Zero-point isotope shift between ¹³³Cs¹²⁸Te and ¹³³Cs¹³⁰Te

The ²Π state of ¹³³Cs¹²⁸Te, not rotating and with electron spin ignored, is modelled in cm⁻¹ on the whole line by

H = −0.2189111 d²/dx² + V, V = 12150y² − 200y³ + 1200y⁴ − 200y⁵, y = 1 − e⁻ˣ < 1.

Here x = 0.92(r − 3.506) for a bond length r in Å, and the reduced mass 65.1785 u gives the kinetic coefficient K = 0.2189111. V was fitted to CCSD(T)/def2-TZVPP energies from 3.19 to 3.92 Å (rms error 0.5 cm⁻¹ about its unrounded minimum) and made to keep a single well outside that range; the rounded numbers define H.

For ¹³³Cs¹³⁰Te (reduced mass 65.69436 u) V is the same and K = 0.2171921. With E(K) the lowest eigenvalue, bound Δ = E(0.2189111) − E(0.2171921), and the rms spread of r in ¹³³Cs¹²⁸Te. All claims are about this model, not about experiment.

Bounds, including derived ones and any figure marked "at least", are rounded outwards (lower ones down, upper ones up). Percentages of Δ come from the printed bounds, and ⟨V⟩ is the printed upper bound less the kinetic energy.

Sturm's theorem gives V ≥ 12146(y − 1.6×10⁻⁵)² − 0.005, a Morse curve, so at each K used below

E(K) ≥ 0.999984√(12146K) − K/4 − 0.005.

This is 51.5039 for ¹³³Cs¹²⁸Te and 51.3014 for ¹³³Cs¹³⁰Te. The state exp(−px − be⁻ˣ) has kinetic energy Kp/2. For ¹³³Cs¹²⁸Te, p = 235.19 and b = 235.7 give 25.7428508 and ⟨V⟩ ≈ 25.7906367, so E ≤ 51.5334875, with energy variance 0.004019. For ¹³³Cs¹³⁰Te, p = 236.19 and b = 236.7 give 25.6493010 and ⟨V⟩ ≈ 25.6816089, so E ≤ 51.3309099, with energy variance 0.003766. From V ≥ 12100y², the next levels are at least 153.9 and 153.3. Temple's inequality subtracts 0.004019/102.37 and 0.003766/101.97, leaving the lower bounds 51.5334482 and 51.3308729.

Subtracting gives 0.172 ≤ Δ ≤ 0.233 with the Morse bound. But H is linear in K, so E(K) is concave, and the slope Δ/0.001719 lies between those of chords reaching a distance h further out on either side, to fictitious masses. Errors in E are then multiplied by 0.001719/h, while curvature costs more as h grows. With h = 0.009, the Morse formula gives E(0.2279111) ≥ 52.5509 and E(0.2081921) ≥ 50.2283, so

(52.5509 − 51.5334875)/0.009 ≤ Δ/0.001719 ≤ (51.3309099 − 50.2283)/0.009, or 0.194 ≤ Δ ≤ 0.211.

The table repeats this with three grades of bound on E, each also calculated at the fictitious masses. The last multiplies the trial state by a sextic in y (5 ms per mass), which gives [51.5334746, 51.5334747] and [51.3308973, 51.3308974] for the two real ones.

Δ from | Morse | Temple | Temple, 7 functions
subtraction | [0.172, 0.233] | [0.202538, 0.202615] | [0.2025772, 0.2025774]
h = 0.1 | [0.182, 0.235] | [0.183, 0.235] | [0.183, 0.235]
h = 0.03 | [0.193, 0.213] | [0.195, 0.211] | [0.195, 0.211]
h = 0.009 | [0.194, 0.211] | [0.2001, 0.2052] | [0.2001, 0.2052]
h = 0.002 | [0.176, 0.229] | [0.2016, 0.2035] | [0.2017, 0.2035]
h = 0.0004 | [0.07, 0.33] | [0.2019, 0.2033] | [0.20208, 0.20308]

With the Morse bound, chords at h = 0.009 narrow the width from 30% of Δ to 8.4%. With Temple's, subtraction (0.038% of Δ) beats the best chords (0.69%, at h = 0.0004). With 7 functions, subtraction (9.9×10⁻⁵% of Δ) beats the best chords (0.49%, at h = 0.0004). The table's best ends give 0.2025772 ≤ Δ ≤ 0.2025774 cm⁻¹. The harmonic rule √12150·(√0.2189111 − √0.2171921) = 0.202887 is too high by at least 0.00030; less the Morse term 0.001719/4 it is 0.202457, too low by at least 0.00011.

The slope dE/dK is ⟨−d²/dx²⟩. Chords to K = 0.2189111 ± 0.0002, with 11 functions, put it between 117.586 and 117.641, so Heisenberg's inequality gives Var x ≥ 1/(4·117.641). In the other direction, the sum rule Σₙ(Eₙ − E₀)|x₀ₙ|² = 0.2189111 gives Var x ≤ 0.2189111/(E₁ − E₀). From V ≥ 12160y² − 1, E₂ ≥ 255, and Lehmann's method with 10 functions proves E₁ − E₀ ≥ 102.761. Dividing by the scale 0.92 Å⁻¹, the rms spread of r in ¹³³Cs¹²⁸Te lies in [5.0107, 5.0169] pm. A grid solution has 5.0141 pm, with 0.22% of the sum rule beyond n = 1 (both uncertified). The harmonic value 5.00749 pm is too low by at least 0.0032 pm.

Gaps and ratios use the printed bounds unless stated. Intermediate decimals and uncertified values are each rounded from full precision, but the Morse term is subtracted from the harmonic rule as printed.